Confining the equilibrium size of ³B₂ in two electrons on three charges 3/4 (isosceles triangle with apex angle 120°)

Two electrons move in the continuum around fixed point charges: X(1) and X(3) are each a distance R from X(2), at an angle of 120°. In atomic units Ĥ = h₁ + h₂ + 1/r₁₂ + C/R, with h = −∇²/2 − (3/4)/r_X(1) − (3/4)/r_X(2) − (3/4)/r_X(3). Here C/R is the centres' exact repulsion, so C is 2·(9/16)/1 + (9/16)/1.732 ≈ 1.450. The point group is C2v, with X(1) at (0, 0.87, −0.17)R, X(2) at (0, 0, 0.33)R and X(3) at (0, −0.87, −0.17)R. E(R) is the lowest level in ³B₂ (transforming like y). Where is its minimum, with the shape held fixed?

Bounds are rounded outwards (lower ones down, upper ones up), C is rounded down in the bound for small R, and each chord's constant term comes from its rounded slope. Gaps and percentages come from the printed numbers, and the gaps are rounded up.

At each size, h is replaced by certified lower bounds on its levels, and 1/r₁₂ by the smaller (Q r₁₂ Q)⁻¹ on a set Q of orbital pairs. That is Bazley's lower bound on E, and it also gives a ρ below the next level. A normalized ψ of K correlated Gaussians gives the upper bound λ, with residual r = (Ĥ − λ)ψ. For a shift c that makes Ĥ + c positive, (Ĥ − E)(Ĥ − ρ)/(Ĥ + c) ≥ 0. This weighted form of Temple's inequality puts E within the gap μ(ρ + c)/(ρ − λ) of λ, for a certified μ ≥ ⟨r|(Ĥ + c)⁻¹|r⟩, rounded up far enough to cover the rounding of λ. An uncertified scan with a small basis locates the well and guides the choice of sizes. At R = 2.64, where ρ = −0.449 and c = 2.081:

K | λ | weighted gap
8 | −0.7194 | 0.00775·1.632/0.2704 ≤ 0.0468
16 | −0.7222 | 0.00179·1.632/0.2732 ≤ 0.0107
32 | −0.72292 | 0.000251·1.632/0.27392 ≤ 0.00150
64 | −0.723016 | 2.45×10⁻⁵·1.632/0.274016 ≤ 0.000146
128 | −0.7230244 | 3.01×10⁻⁶·1.632/0.2740244 ≤ 0.0000180
256 | −0.72302528 | 4.59×10⁻⁷·1.632/0.27402528 ≤ 0.00000274

The well's lowest upper bound is U = −0.72302528, at R = 2.64. Other sizes, each with its own c, can do with fewer Gaussians where they lie well above that:

R | Bazley | ρ | K | λ | weighted gap | best lower bound L | seconds
0.9 | −0.2483 | −0.077 | 8 | −0.237 | 0.0135·3.413/0.160 ≤ 0.288 | −0.2483 | 12
1.8 | −0.6824 | −0.418 | 16 | −0.6773 | 0.00217·1.987/0.2593 ≤ 0.0167 | −0.6824 | 11
2.35 | −0.7230 | −0.448 | 64 | −0.719489 | 2.52×10⁻⁵·1.726/0.271489 ≤ 0.000161 | −0.719650 | 14
2.54 | −0.7259 | −0.450 | 128 | −0.7226632 | 2.46×10⁻⁶·1.67/0.2726632 ≤ 0.0000151 | −0.7226783 | 21
2.605 | −0.7257 | −0.449 | 256 | −0.72298569 | 4.70×10⁻⁷·1.665/0.27398569 ≤ 0.00000286 | −0.72298855 | 51
2.626 | −0.7255 | −0.449 | 256 | −0.72302010 | 4.05×10⁻⁷·1.649/0.27402010 ≤ 0.00000244 | −0.72302254 | 61
2.64 | −0.7254 | −0.449 | 256 | −0.72302528 | 4.59×10⁻⁷·1.632/0.27402528 ≤ 0.00000274 | −0.72302802 | 60
2.65 | −0.7263 | −0.449 | 256 | −0.72302058 | 4.14×10⁻⁷·1.634/0.27402058 ≤ 0.00000247 | −0.72302305 | 53
2.67 | −0.7251 | −0.450 | 256 | −0.72299061 | 4.08×10⁻⁷·1.638/0.27299061 ≤ 0.00000245 | −0.72299306 | 52
2.73 | −0.7254 | −0.449 | 128 | −0.7227445 | 2.74×10⁻⁶·1.63/0.2737445 ≤ 0.0000164 | −0.7227609 | 20
2.93 | −0.7229 | −0.449 | 64 | −0.720503 | 2.48×10⁻⁵·1.587/0.271503 ≤ 0.000145 | −0.720648 | 17
3.6 | −0.7072 | −0.500 | 32 | −0.70392 | 0.000240·1.448/0.20392 ≤ 0.00171 | −0.70563 | 11
6 | −0.6393 | −0.583 | 8 | −0.6344 | 0.00821·1.326/0.0514 ≤ 0.2118 | −0.6393 | 7.9
12 | −0.5932 | −0.585 | 8 | −0.5909 | 0.000399·1.425/0.0059 ≤ 0.0964 | −0.5932 | 9.5
25 | −0.5763 | −0.574 | 8 | −0.57592 | 0.000372·1.499/0.00192 ≤ 0.29044 | −0.5763 | 26

Scaling lengths by R turns R²Ĥ into a kinetic energy plus R times a fixed potential, so R²E is concave and lies above its chords. Between sizes a and b, R²(E − U) is therefore at least its own chord less |U|(R − a)(b − R). Give each size with L > U the reach w = R√((L − U)/|U|), rounded down. By Cauchy–Schwarz, E stays above U between two sizes whose reaches add up to more than the step between them:

R | L − U | w | w + next w, against the step
0.9 | 0.47472528 | 0.729 | 1.155 > 0.9
1.8 | 0.04062528 | 0.426 | 0.586 > 0.55
2.35 | 0.00337528 | 0.16 | 0.2156 > 0.19
2.54 | 0.00034698 | 0.0556 | 0.0741 > 0.065
2.605 | 0.00003673 | 0.0185 | 0.02361 > 0.021
2.626 | 0.00000274 | 0.00511 | —
2.64 | −0.00000274 | no reach | —
2.65 | 0.00000223 | 0.00465 | 0.02245 > 0.02
2.67 | 0.00003222 | 0.0178 | 0.07 > 0.06
2.73 | 0.00026438 | 0.0522 | 0.2202 > 0.2
2.93 | 0.00237728 | 0.168 | 0.726 > 0.67
3.6 | 0.01739528 | 0.558 | 2.598 > 2.4
6 | 0.08372528 | 2.04 | 7.12 > 6
12 | 0.12982528 | 5.08 | 16.28 > 13
25 | 0.14672528 | 11.2 | —

For small R, uniting the centres and dropping the electrons' repulsion (1s 2s, charge 9/4) gives E ≥ −3.1640625 + 1.4497/R, which is at least −0.27 up to R = 0.5. Its reach there is 0.395, and 1.124 > 0.4 joins it to R = 0.9. For large R, the lowest level of h is above −0.3418 at R = 25 and never falls on stretching (Lieb and Simon), so from there on E ≥ −0.6836 > U. Over all R, then, E is lowest between R = 2.626 and 2.65 (±0.45%). The chords there, rounded down to R²E ≥ 5.01961898 − 3.81016480R and 5.04908996 − 3.82132805R, keep E above −0.7230308 and −0.7230288, so that minimum is in [−0.7230308, −0.72302528]. The minimum is between 0.16052528 and 0.1605308 below separated centres with one 1s electron on a charge 3/4 and one 1s electron on another charge 3/4 (−9/32 − 9/32 = −0.5625), a depth known to ±0.0017%. Other ways of breaking up, or of changing shape, may lie lower. Bazley's bounds alone first exceed U at R = 2.35 and 2.93, going outwards.